Five s and d bosons between the U(5) and O(6) limits: the lowest L = 4 level

In the interacting boson model of a nucleus, five bosons occupy one s and five d states. With n_d the number of d bosons, d̃_m = (−1)^m d_(−m) and T_k = [d† × d̃] coupled to rank k,
H = 20 n_d − Q·Q + 2 T₄·T₄, Q = d†s + s†d̃,
in units of the quadrupole strength. Bound E, the lowest energy with angular momentum L = 4.

Bounds are rounded outwards (lower ones down, upper ones up). Gaps come from the printed numbers.

Q is a generator of O(6), and Q·Q = σ(σ + 4) − τ(τ + 3) in the labels of O(6) and O(5). Also T₄·T₄ = 18n_d(n_d + 5)/35 − [3τ(τ + 3) + L(L + 1)]/14. So at L = 4, H = f − σ(σ + 4), with f = (176/7) n_d + (36/35) n_d² + (4/7) τ(τ + 3) − 20/7, and E is at least the sum of the parts' minima. This L allows τ = 2, 3, 4, 5 with n_d = τ, τ + 2, …, and f is least at n_d = 2, τ = 2. With σ ≤ 5, E ≥ 2004/35 − 45 ≥ 12.25. The two parts both conserve τ, and together are tridiagonal in n_d, since σ(σ + 4) = 5·9 − P†P with P = d̃·d̃ − s². At τ = 2 the diagonal is (639/35, 3251/35) and the off-diagonal −(√108), with no eigenvalue below 16.83. Next, τ = 3 has none below 48.60, τ = 4 none below 85.17 and τ = 5 none below 126.42. So E ≥ 16.83, which is sharp up to rounding, as these matrices are all of H.

H is also a sum over 10 pairs, once one-body terms are shared among 4 partners. On the pair states (s², d²) of spin 0, (sd, d²) of spin 2 and d² of spin 4, the pair Hamiltonian, rounded so that its lowest eigenvalues can only fall, is [−2.5, −4.4722; −4.4722, 18.5], [2.4, 0; 0, 13.3571] and 11.3571, with lowest eigenvalues ≥ −3.4128, 2.4 and 11.3571. So E ≥ 10·(−3.4128) ≥ −34.13. Fixing ⟨L·L⟩ = 20 gives −4.71. Subtracting the best squares of one-body operators first gains next to nothing, and gives −4.69.

The lowest L = 4 states of the three symmetry limits, and diagonalization (16 states), give upper bounds. The relaxations' moments are uncertified.
source | bound on E | ⟨n_d⟩ | ⟨n_d²⟩ | ⟨Q·Q⟩ | ⟨T₄·T₄⟩
U(5) vibrator | ≤ 18.26 | 2.00 | 4.00 | 29.00 | 3.63
O(6) γ-soft rotor | ≤ 27.92 | 2.50 | 7.00 | 35.00 | 6.46
SU(3) rotor | ≤ 58.32 | 3.33 | 12.06 | 29.13 | 10.39
diagonalization | ≤ 16.84 | 2.04 | 4.22 | 31.57 | 3.84
with squares (30 ms) | ≥ −4.69 | 1.03 | 5.13 | 29.93 | 2.36
pairs and L·L (20 ms) | ≥ −4.71 | 1.04 | 5.19 | 30.33 | 2.43
So 16.83 ≤ E ≤ 16.84, with the lower bound from the tridiagonal matrices. Relative to the quadrupole energy 31.57, the gaps are 15% for the separate Casimirs, 68% for pairs with ⟨L·L⟩ fixed and 68% with squares. Those last two fix only the mean of L·L, and mixing 2/11 of the true L = 10 level into the L = 0 one meets that at the energy (2/11)·113.57 + (9/11)·(−28.78) ≈ −2.90, which no positivity condition could exclude.

Two lower bounds and the upper bound, for even L up to 8:
L | tridiagonal | with squares | E ≤
0 | −28.79 | −28.80 | −28.78
2 | −8.00 | −21.81 | −7.99
4 | 16.83 | −4.69 | 16.84
6 | 45.46 | 24.21 | 45.47
8 | 77.74 | 63.63 | 77.75
E(2) − E(0) lies between 20.78 and 20.80, and the ratio [E(4) − E(0)]/[E(2) − E(0)] between 2.19 and 2.20, which excludes a harmonic vibrator's 2 and a rigid rotor's 10/3.